Intermediate Hamiltonians for an ion with a frozen exponential core

In the continuum in three dimensions, H = −½∇² + V(r) in atomic units, with V(r) = −3/r − 2(1/r + 1)e^(−2r). Bound the lowest level E with ℓ = 2 and with ℓ = 3, by splitting off a solvable Coulomb Hamiltonian H₀ and projecting the rest on N functions. Errors, in brackets, are relative to the binding energy.

Bounds are rounded outwards (lower ones down, upper ones up), and the Sturmians' κ and Z in the safe direction. Errors come from the printed numbers.

Write H = H₀ + W with W > 0. By Cauchy–Schwarz, W ≥ Σ|i⟩(B⁻¹)ᵢⱼ⟨j| for any N functions, where Bᵢⱼ = ⟨i|1/W|j⟩. Bazley takes H₀'s lowest eigenstates, so the levels are bounded below by those of an N×N matrix, but capped at the first level of H₀ that is left out. Ritz's upper bound uses ⟨i|W|j⟩ in place of B⁻¹. Integrals and eigenvalues are enclosed in interval arithmetic, and errors are measured from the middle of a validated node count's interval. The tables give that matrix's lowest eigenvalue, the cap, and the resulting bounds.

For ℓ = 2, −0.53384757 < E < −0.53384756, and the next level is between −0.296064 and −0.296063. The base potential −5/r leaves W = 2/r + (−2/r − 2)e^(−2r). H₀'s levels begin −25/18, −25/32 and −0.5, and its first two reduced radial functions are r³e^(−5r/3) and (1 − 5r/12)r³e^(−5r/4). In the first, ⟨1/W⟩ ≈ 1.122624, whose inverse 0.890770 replaces ⟨W⟩ = 1017515/1048576 ≈ 0.970378. For N = 2, with normalized functions, B ≈ [[1.122624, −0.3055229], [−0.3055229, 2.123061]] and B⁻¹ ≈ [[0.9270786, 0.1334129], [0.1334129, 0.4902170]].
N | matrix's lowest | cap | lower | Ritz | lower, next level
1 | −0.4981 | −25/32 | −0.782 (46%) | −0.418 (22%) | −0.782 (164%)
2 | −0.534821 | −0.5 | −0.53483 (0.18%) | −0.5324 (0.27%) | −0.500 (69%)
3 | −0.534815 | −25/72 | −0.53482 (0.18%) | −0.5327 (0.21%) | −0.348 (18%)
4 | −0.534774 | −25/98 | −0.53478 (0.17%) | −0.53294 (0.17%) | −0.29664 (0.19%)
6 | −0.534712 | −25/162 | −0.53472 (0.16%) | −0.53312 (0.14%) | −0.29664 (0.19%)
The cap sets the lower bound on E at N = 1.

The deeper base −9.2/r, tuned for N = 6, has the levels −1058/225, −2.645 and −1.6928. In its lowest state, ⟨1/W⟩ ≈ 0.197678, whose inverse 5.05873 replaces ⟨W⟩ ≈ 5.68447. For N = 2, with normalized functions, B ≈ [[0.1976779, −0.05625257], [−0.05625257, 0.3737625]] and B⁻¹ ≈ [[5.28509, 0.795424], [0.795424, 2.79521]].
N | matrix's lowest | cap | lower | Ritz | lower, next level
1 | 0.3565 | −2.645 | −2.65 (396%) | 0.99 (285%) | −2.65 (795%)
2 | −0.4578 | −1.6928 | −1.70 (218%) | −0.420 (21%) | −1.70 (474%)
3 | −0.53089 | −529/450 | −1.176 (120%) | −0.5274 (1.2%) | −1.176 (297%)
4 | −0.534035 | −1058/1225 | −0.864 (62%) | −0.53356 (0.054%) | −0.864 (192%)
6 | −0.534045 | −1058/2025 | −0.53405 (0.038%) | −0.53357 (0.052%) | −0.523 (77%)
The cap sets the lower bound on E at N = 1, 2, 3 and 4.

Bound Coulomb states are not complete, but the Sturmians Sₙ, which are r³ e^(−κr) times Laguerre polynomials orthonormal in the weight 1/r, are. With a base −Z/r, they make H₀ + ½κ² diagonal, with entries κ(n + 3) − Z for n = 0, 1, …. Projecting W on Sₙ/r then proves E ≥ −½κ² if that diagonal plus B⁻¹ is positive, and no omitted entry is negative. Any Z ≥ 5 keeps W positive, and Z is taken about as large as the omitted entries allow. The Ritz column uses its own κ, at which −½κ² is its result. For N = 1, κ = 1.25 and Z = 5 give the entries −1.25 and 0, and B⁻¹ ≈ 1.83997 lifts the first to 0.59. For N = 2, κ = 1.03427 and Z = 5.17 give the entries −2.06719, −1.03292 and 0.00135. Then B ≈ [[0.4824274, 0.02492761], [0.02492761, 0.4960659]], and the sum [[0.0110569, −0.104433], [−0.104433, 0.988189]] has determinant 0.000020.
N | κ | Z | lower | Sturmian Ritz | time
1 | 1.25 | 5 | −0.782 (46%) | −0.5283 (1.0%) | 70 ms
2 | 1.03427 | 5.17 | −0.5349 (0.20%) | −0.5314 (0.46%) | 0.2 s
3 | 1.0335 | 6.2 | −0.53407 (0.042%) | −0.53292 (0.17%) | 0.3 s
4 | 1.033346 | 7.2 | −0.533902 (0.010%) | −0.53350 (0.065%) | 0.4 s
6 | 1.0332972 | 9.2 | −0.5338516 (0.00076%) | −0.533807 (0.0076%) | 0.7 s
From below, four Sturmians beat the best result with six bound states.

For ℓ = 3, −0.282757976 < E < −0.282757975, and the next level is between −0.1810509 and −0.1810508. With the base −5/r, H₀'s levels begin −25/32, −0.5 and −25/72, and its first two reduced radial functions are r⁴e^(−5r/4) and (1 − r/4)r⁴e^(−r). In the first, ⟨1/W⟩ ≈ 1.817218, whose inverse 0.550292 replaces ⟨W⟩ ≈ 0.609246. For N = 2, with normalized functions, B ≈ [[1.817218, −0.5205599], [−0.5205599, 3.158103]] and B⁻¹ ≈ [[0.577563, 0.0952015], [0.0952015, 0.332338]].
N | matrix's lowest | cap | lower | Ritz | lower, next level
1 | −0.2310 | −0.5 | −0.500 (77%) | −0.172 (39%) | −0.500 (176%)
2 | −0.282565 | −25/72 | −0.348 (23%) | −0.28189 (0.31%) | −0.348 (92%)
3 | −0.2828269 | −25/98 | −0.282827 (0.024%) | −0.282662 (0.034%) | −0.256 (41%)
4 | −0.2828269 | −25/128 | −0.282827 (0.024%) | −0.282666 (0.033%) | −0.196 (8.3%)
6 | −0.2828261 | −1/8 | −0.282827 (0.024%) | −0.282678 (0.028%) | −0.181109 (0.032%)
The cap sets the lower bound on E at N = 1 and 2.

The deeper base −7.4/r, tuned for N = 6, has the levels −1.71125, −1.0952 and −1369/1800. In its lowest state, ⟨1/W⟩ ≈ 0.562462, whose inverse 1.77790 replaces ⟨W⟩ ≈ 1.96492. For N = 2, with normalized functions, B ≈ [[0.562462, −0.158425], [−0.158425, 0.971233]] and B⁻¹ ≈ [[1.86352, 0.303972], [0.303972, 1.07920]].
N | matrix's lowest | cap | lower | Ritz | lower, next level
1 | 0.0666 | −1.0952 | −1.096 (288%) | 0.254 (190%) | −1.096 (505%)
2 | −0.2473 | −1369/1800 | −0.761 (169%) | −0.229 (19%) | −0.761 (320%)
3 | −0.28124 | −1369/2450 | −0.559 (98%) | −0.2799 (1.0%) | −0.559 (209%)
4 | −0.28275532 | −0.4278125 | −0.428 (51%) | −0.282738 (0.0071%) | −0.428 (136%)
6 | −0.28276146 | −0.2738 | −0.2827615 (0.0012%) | −0.2827536 (0.0015%) | −0.274 (51%)
The cap sets the lower bound on E at N = 1, 2, 3 and 4.

With Sturmians, the entries are κ(n + 4) − Z. For N = 1, κ = 1 and Z = 5 give the entries −1 and 0, and B⁻¹ ≈ 1.97480 lifts the first to 0.97. For N = 2, κ = 0.834 and Z = 5 give the entries −1.664, −0.83 and 0.004. Then B ≈ [[0.503110, 0.00455011], [0.00455011, 0.507391]], and the sum [[0.323798, −0.0178259], [−0.0178259, 1.14103]] has determinant 0.37.
N | κ | Z | lower | Sturmian Ritz | time
1 | 1 | 5 | −0.500 (77%) | −0.282661 (0.034%) | 40 ms
2 | 0.834 | 5 | −0.348 (23%) | −0.282702 (0.020%) | 0.1 s
3 | 0.752028 | 5.26 | −0.282774 (0.0057%) | −0.282724 (0.012%) | 0.2 s
4 | 0.7520151 | 6 | −0.2827634 (0.0019%) | −0.282739 (0.0067%) | 0.3 s
6 | 0.75200894 | 7.5 | −0.28275873 (0.00027%) | −0.2827531 (0.0017%) | 0.7 s
From below, six Sturmians beat the best result with six bound states.